A particle on a graph of six sites and eight bonds with one lead

A particle hops with amplitude −1 along the bonds 1–2, 1–3, 2–4, 3–4, 3–5, 3–6, 4–5, 4–6, and along semi-infinite chains: one at site 1. The graph's sites have energies ε, and the chains' sites 0. Is the bottom of the spectrum, E₀, a bound state below the band edge −2?
  (a) ε = (0, 0, 0, −1, 0, 0)
  (b) ε = (1, 0, 0, 3, 1, 1)
  (c) ε = (0, 0, 0, 0, 0, 0)
  (d) ε = (0, 1, 0, 1, 0, 0)

Bounds are rounded outwards (lower ones down, upper ones up). Percentages come from the rounded numbers as printed.

(a) No hopping is positive, so for any positive ψ, H minus the ratios Hψ/ψ is a sum of squares. The least ratio is therefore a lower bound, even if ψ is not normalizable. Let ψ change by a factor x with each step out along a chain, where the ratio is then −x − 1/x. With x = 3/8 and ψ = (6, 6, 10, 13, 7, 7), Hψ on the graph is
  −6 − 10 − 9/4 = −73/4, −6 − 13 = −19, −6 − 13 − 7 − 7 = −33, −13 − 6 − 10 − 7 − 7 = −43, −10 − 13 = −23, −10 − 13 = −23
The least ratio is −43/13 there and −73/24 outside, so E₀ ≥ −43/13 ≥ −3.3077.

For an upper bound, take x = 1/3 and ψ = (4, 4, 7, 9, 5, 5). A chain at site i has the amplitudes ψᵢx, ψᵢx², …, which add ψᵢ²x²/(1 − x²) to the squared norm and −2ψᵢ²x/(1 − x²) to the energy. Over the chains Σψᵢ² = 16, so ⟨H⟩ = [−2(16 + 28 + 36 + 63 + 35 + 35 + 45 + 45) − 81 − 16·(3/4)]/[212 + 16·(1/8)] = −699/214 ≤ −3.2663. As that is below −2, the particle binds.

Hence −3.3077 ≤ E₀ ≤ −3.2663, a gap of 3.3% of the trial state's binding energy (3.2663 − 2 = 1.2663). Numerically (uncertified) E₀ ≈ −3.2679, so the lower bound has 96% of the slack.

(b) With x = 7/10 and ψ = (19, 16, 30, 15, 15, 15), Hψ is
  19 − 16 − 30 − 133/10 = −403/10, −19 − 15 = −34, −19 − 15 − 15 − 15 = −64, 45 − 16 − 30 − 15 − 15 = −31, 15 − 30 − 15 = −30, 15 − 30 − 15 = −30
The least ratio is −32/15 there and −149/70 outside, so E₀ ≥ −32/15 ≥ −2.1334.

For an upper bound, take x = 3/4 and ψ = (4, 3, 6, 3, 3, 3). Over the chains Σψᵢ² = 16, so ⟨H⟩ = [−2(12 + 24 + 9 + 18 + 18 + 18 + 9 + 9) + 16 + 27 + 9 + 9 − 16·(24/7)]/[88 + 16·(9/7)] = −319/152 ≤ −2.0986. As that is below −2, the particle binds.

Hence −2.1334 ≤ E₀ ≤ −2.0986, a gap of 35% of the trial state's binding energy (2.0986 − 2 = 0.0986). Numerically E₀ ≈ −2.1018, so the lower bound has 91% of the slack.

(c) With x = 2/5 and ψ = (18, 16, 30, 29, 20, 20), Hψ is
  −16 − 30 − 36/5 = −266/5, −18 − 29 = −47, −18 − 29 − 20 − 20 = −87, −16 − 30 − 20 − 20 = −86, −30 − 29 = −59, −30 − 29 = −59
The least ratio is −86/29 there and −29/10 outside, so E₀ ≥ −86/29 ≥ −2.9656.

For an upper bound, take x = 2/5 and ψ = (5, 5, 9, 9, 6, 6). Over the chains Σψᵢ² = 25, so ⟨H⟩ = [−2(25 + 45 + 45 + 81 + 54 + 54 + 54 + 54) − 25·(20/21)]/[284 + 25·(4/21)] = −4451/1516 ≤ −2.9360. As that is below −2, the particle binds.

Hence −2.9656 ≤ E₀ ≤ −2.9360, a gap of 3.2% of the trial state's binding energy (2.936 − 2 = 0.936). Numerically E₀ ≈ −2.9387, so the lower bound has 91% of the slack.

(d) With x = 1/2 and ψ = (17, 10, 26, 19, 17, 17), Hψ is
  −10 − 26 − 17/2 = −89/2, 10 − 17 − 19 = −26, −17 − 19 − 17 − 17 = −70, 19 − 10 − 26 − 17 − 17 = −51, −26 − 19 = −45, −26 − 19 = −45
The least ratio is −35/13 there and −5/2 outside, so E₀ ≥ −35/13 ≥ −2.6924.

For an upper bound, take x = 1/2 and ψ = (5, 3, 8, 6, 5, 5). Over the chains Σψᵢ² = 25, so ⟨H⟩ = [−2(15 + 40 + 18 + 48 + 40 + 40 + 30 + 30) + 9 + 36 − 25·(4/3)]/[184 + 25·(1/3)] = −1531/577 ≤ −2.6533. As that is below −2, the particle binds.

Hence −2.6924 ≤ E₀ ≤ −2.6533, a gap of 6.0% of the trial state's binding energy (2.6533 − 2 = 0.6533). Numerically E₀ ≈ −2.6565, so the lower bound has 92% of the slack.